Consistent marginals for a spin-½ Heisenberg strip with four sites, one triangle, one square and one pendant spin per cell

Each cell n ∈ ℤ has spins aₙ, bₙ, cₙ and dₙ of length ½ (ħ = 1), and

H = Σₙ [aₙ·bₙ + bₙ·cₙ + 0.75 (aₙ·cₙ + bₙ·dₙ) + bₙ·aₙ₊₁ + cₙ·bₙ₊₁].

Bound the ground-state energy per cell, e, by requiring a cluster's density matrix to look translation invariant.

Gaps and percentages come from the printed, rounded numbers, unless stated otherwise.

On the consecutive sites c₁, d₁, a₂, b₂, c₂, d₂, a₃ (written c₁…a₃), sharing each term equally among its copies gives

K = a₂·b₂ + b₂·c₂ + (3/4) (a₂·c₂ + b₂·d₂) + b₂·a₃ + c₁·b₂,

whose translates add up to H. The sectors of K begin at −(8 + √33)/8 ≈ −1.7181 for total spin ½ (14 multiplets), −(8 + √33)/8 ≈ −1.7181 for 3/2 (14), −1.481 for 5/2 (6) and 1.375 for 7/2 (1). So e ≥ −1.7181 (bounds are verified and rounded outwards). Averaged over translations, the true state has the same reduced density matrix (marginal) on c₁d₁a₂ and c₂d₂a₃, and minimizing ⟨K⟩ under that condition raises the bound to −1.6702. To see what matters, each row below requires one more operator to have the same mean on all its copies in the cluster. Each was picked for its gain and simplicity, from up to 13 tried at that step.

operator | copies' means in the previous optimal density matrix | e ≥ | part of the full gain so far
dₙ·aₙ₊₁ | 0.00, 0.24 | −1.6747 | 91%
cₙ·dₙ | 0.14, −0.01 | −1.6702 | 100%

The multipliers of these conditions add terms that cancel between translates. Rounded, they give the certificate

K′ = a₂·b₂ + b₂·c₂ + 0.75 a₂·c₂ + 0.75 b₂·d₂ + b₂·a₃ + c₁·b₂ − 0.38 d₁·a₂ + 0.38 d₂·a₃ + 0.04 c₁·d₁ − 0.04 c₂·d₂.

The sectors of K′ begin at −1.6711 for total spin ½, −1.670 for 3/2, −1.476 for 5/2 and 1.375 for 7/2. So e ≥ −1.6711. The last row's −1.6702 uses the multipliers before rounding, in a separate certificate.

On c₁…b₃, equal shares give −1.910, and equal marginals on c₁…b₂ and c₂…b₃ give −1.629.

operator | copies' means in the previous optimal density matrix | e ≥ | part of the full gain so far | lost if only this row is dropped (from unrounded values)
aₙ·bₙ | 0.20, −0.54 | −1.705 | 73% | 95%
cₙ·bₙ₊₁ | −0.26, −0.58 | −1.659 | 89% | 24%
dₙ·aₙ₊₁ | −0.03, 0.24 | −1.632 | 99% | 9%

Rounded, the multipliers of these conditions give

K″ = a₂·b₂ + b₂·c₂ + 0.75 a₂·c₂ + 0.75 b₂·d₂ + b₂·a₃ + 0.8 c₁·b₂ + 0.2 c₂·b₃ − 0.4 d₁·a₂ + 0.4 d₂·a₃.

The lowest sectors of K″ begin at −1.590 for total spin 0, −1.615 for 1 and −1.641 for 2. So e ≥ −1.641. The last row's −1.632 uses the multipliers before rounding, and the full −1.629 uses all the conditions, in separate certificates.

Matrix-product states of bond dimension χ give e ≤ −1.360 (χ = 2), −1.465 (χ = 4), −1.516 (χ = 8), −1.525 (χ = 16) and −1.529 (χ = 32). The best product state found has −1.042, so the correlation energy is about 0.487. The table's three lower bounds impose no condition, equal means for the terms of H, and equal marginals. The gap from the third to −1.529 is given relative to the correlation energy.

best cluster tried of each length | states | no condition | terms of H | marginals | gap | time
a₁…b₂ | 64 | −2.021 | −1.933 | −1.933 | 83% | 0.09 s
c₁…a₃ | 128 | −1.7181 | −1.7181 | −1.6702 | 29% | 0.04 s
c₁…b₃ | 256 | −1.910 | −1.659 | −1.629 | 21% | 0.07 s
a₁…a₃ | 512 | −1.715 | −1.627 | −1.596 | 14% | 0.2 s
a₁…b₃ | 1024 | −1.809 | −1.622 | −1.584 | 11% | 0.4 s
c₁…a₄ | 2048 | −1.616 | −1.601 | −1.571 | 8.6% | 1 s
c₁…b₄ | 4096 | −1.762 | −1.587 | −1.556 | 5.5% | 5 s

Hence −1.556 ≤ e ≤ −1.529. The lower bound comes from the marginals on c₁…b₄, by a separate certificate that is not printed. On c₁…b₄, operators outside H close 53% of the gap left at −1.587.

uncertified mean | optimum on 7 spins | on 12 | trial state
aₙ·bₙ | −0.021 | −0.107 | −0.166
bₙ·cₙ | −0.046 | −0.105 | −0.166
aₙ·cₙ | −0.648 | −0.389 | −0.237
bₙ·dₙ | −0.289 | −0.371 | −0.351
bₙ·aₙ₊₁ | −0.446 | −0.387 | −0.378
cₙ·bₙ₊₁ | −0.455 | −0.387 | −0.379
dₙ·aₙ₊₁ | 0.190 | 0.224 | 0.228
cₙ·dₙ | 0.060 | 0.057 | 0.104

The optimum has entropy 2.54 bits on c₁…a₃ but 2.80 on c₁d₁a₂, a drop that no translation-invariant state can have. On c₁…b₄ the drop is 0.74 bits.

With coefficient g on O = aₙ·bₙ + bₙ·cₙ + bₙ·aₙ₊₁ + cₙ·bₙ₊₁, equal marginals within c₁…a₄ and freshly optimized trial states with χ ≤ 16 give:

g | e ≥ | e ≤ | product state | gap | ⟨O⟩ at the optimum | in the trial state
0.25 | −1.1436 | −1.1421 | −0.5104 | 0.24% | −0.161 | −0.144
0.5 | −1.213 | −1.201 | −0.667 | 2.2% | −0.408 | −0.343
1 | −1.571 | −1.516 | −1.042 | 12% | −0.962 | −1.121
1.5 | −2.1784 | −2.1733 | −1.5000 | 0.76% | −1.434 | −1.426
2 | −2.901 | −2.889 | −2.000 | 1.3% | −1.451 | −1.438